Four estimates tested against bounds for the Bose–Hubbard model on a graph of five sites and five bonds

The bonds ⟨ij⟩ are 1–2, 2–3, 2–4, 2–5, 4–5. N bosons have H = −Σ t(bᵢ†bⱼ + bⱼ†bᵢ) + Σ U nᵢ(nᵢ − 1)/2. On which side of the lowest eigenvalue E₀ do the usual estimates from three moments of a state φ fall?
  (a) N = 2; t = 3; U = 4; φ is built from a configuration of lowest energy
  (b) N = 2; t = 2 on 4–5 and 1 elsewhere; U = 2 on site 2 and −2 elsewhere; φ is built from a configuration of lowest energy

Bounds are rounded outwards (lower ones down, upper ones up), while estimates and Ritz values are rounded to the nearest. Percentages come from the rounded numbers as printed.

(a) Use the symmetric wavefunction ψ of the N positions, labelled by the sites' occupations. A hop from a site with n bosons then carries a factor n. No off-diagonal element is positive, so by Perron–Frobenius some ground state is nonnegative and has every symmetry. Up to the site permutations (1 3) and (4 5), the amplitudes (with their weights) are ψ₁ on 20000 (2), ψ₂ on 11000 (4), ψ₃ on 10100 (2), ψ₄ on 10010 (8), ψ₅ on 02000 (1), ψ₆ on 01010 (4), ψ₇ on 00020 (2), ψ₈ on 00011 (2). The weight w counts the configurations that share an amplitude, times N!/Π nᵢ!. H is symmetric for the squared norm Σ wψ², and ⟨H⟩ = Σ wψ(Hψ)/Σ wψ². On the amplitudes, H acts as
  (Hψ)₁ = 4ψ₁ − 6ψ₂
  (Hψ)₂ = −3ψ₁ − 3ψ₃ − 6ψ₄ − 3ψ₅
  (Hψ)₃ = −6ψ₂
  (Hψ)₄ = −3ψ₂ − 3ψ₄ − 3ψ₆
  (Hψ)₅ = −12ψ₂ + 4ψ₅ − 12ψ₆
  (Hψ)₆ = −6ψ₄ − 3ψ₅ − 3ψ₆ − 3ψ₇ − 3ψ₈
  (Hψ)₇ = −6ψ₆ + 4ψ₇ − 6ψ₈
  (Hψ)₈ = −6ψ₆ − 6ψ₇

φ = (0, 1, 0, 0, 0, 0, 0, 0) has Hφ = (−6, 0, −6, −3, −12, 0, 0, 0) and H²φ = (−24, 90, 0, 9, −48, 54, 0, 0). Its means of H, H² and H³ are 0/4, 360/4, 648/4, so its energy is η = 0, with variance σ² = 90 and third central moment κ = 162. In the span of φ and Hφ, the Ritz values are η + y ± √(y² + σ²) with y = κ/(2σ²), here 9/10 ± √(81/100 + 90) ≈ −8.629, 10.429, and φ's squared overlap with the lower state is p = [1 + y/√(y² + σ²)]/2 ≈ 0.547.

For any positive ψ, the lowest level is a weighted average of the entry-by-entry ratios Hψ/ψ, as the overlap of ψ with that nonnegative ground state shows. So the least ratio is a lower bound (Barta), while ⟨H⟩ is an upper bound. ψ = (10, 28, 13, 23, 54, 49, 30, 36) gives Hψ = (−128, −369, −168, −300, −708, −645, −390, −474), with ratios of about −12.8, −13.18, −12.92, −13.04, −13.11, −13.16, −13, −13.17. The least gives E₀ ≥ −369/28 ≥ −13.1786, and ⟨H⟩ = (−2560 − 41328 − 4368 − 55200 − 38232 − 126420 − 23400 − 34128)/(200 + 3136 + 338 + 4232 + 2916 + 9604 + 1800 + 2592) ≤ −13.1209.

Hence −13.1786 ≤ E₀ ≤ −13.1209, a gap of 0.44% of the trial energy's depth below the best unsymmetrized configuration (at 0). Numerically (uncertified) E₀ ≈ −13.1212, so the lower bound has over 99% of the slack.

Set against that enclosure, the estimates from φ (with the Ritz values and p unrounded) are
  Weinstein, η − σ: −9.487, above E₀
  Temple, η − σ²/(β − η) with the upper Ritz value for β: −8.629, above E₀
  Davidson, which multiplies the lower Ritz value's gain on η by 2 − p: −12.537, above E₀
  connected moments, η − σ⁴/κ: −50.000, below E₀
Temple's formula has returned the lower Ritz value, an upper bound: it needs a β that is at most the second level. Weinstein's interval η ± σ always holds some level, but here not the lowest.

(b) Now
  (Hψ)₁ = −2ψ₁ − 2ψ₂
  (Hψ)₂ = −ψ₁ − ψ₃ − 2ψ₄ − ψ₅
  (Hψ)₃ = −2ψ₂
  (Hψ)₄ = −ψ₂ − 2ψ₄ − ψ₆
  (Hψ)₅ = −4ψ₂ + 2ψ₅ − 4ψ₆
  (Hψ)₆ = −2ψ₄ − ψ₅ − 2ψ₆ − ψ₇ − ψ₈
  (Hψ)₇ = −2ψ₆ − 2ψ₇ − 4ψ₈
  (Hψ)₈ = −2ψ₆ − 4ψ₇

φ = (1, 0, 0, 0, 0, 0, 0, 0) has Hφ = (−2, −1, 0, 0, 0, 0, 0, 0) and H²φ = (6, 2, 2, 1, 4, 0, 0, 0). Its means of H, H² and H³ are −4/2, 12/2, −32/2, so η = −2, with σ² = 2 and κ = 4. The Ritz values are −1 ± √(1 + 2) ≈ −2.732, 0.732, and p ≈ 0.789.

ψ = (4, 7, 3, 9, 19, 32, 57, 46) gives Hψ = (−22, −44, −14, −57, −118, −204, −362, −292), with ratios of about −5.5, −6.29, −4.67, −6.33, −6.21, −6.375, −6.35, −6.35. The least gives E₀ ≥ −51/8 = −6.375, and ⟨H⟩ = (−176 − 1232 − 84 − 4104 − 2242 − 26112 − 41268 − 26864)/(32 + 196 + 18 + 648 + 361 + 4096 + 6498 + 4232) ≤ −6.3479.

Hence −6.375 ≤ E₀ ≤ −6.3479, a gap of 0.62% of the trial energy's depth below the best unsymmetrized configuration (at −2). Numerically E₀ ≈ −6.3492, so the lower bound has 95% of the slack.

Set against that enclosure, the estimates from φ (with the Ritz values and p unrounded) are
  Weinstein: −3.414, above E₀
  Temple: −2.732, above E₀
  Davidson: −2.887, above E₀
  connected moments: −3.000, above E₀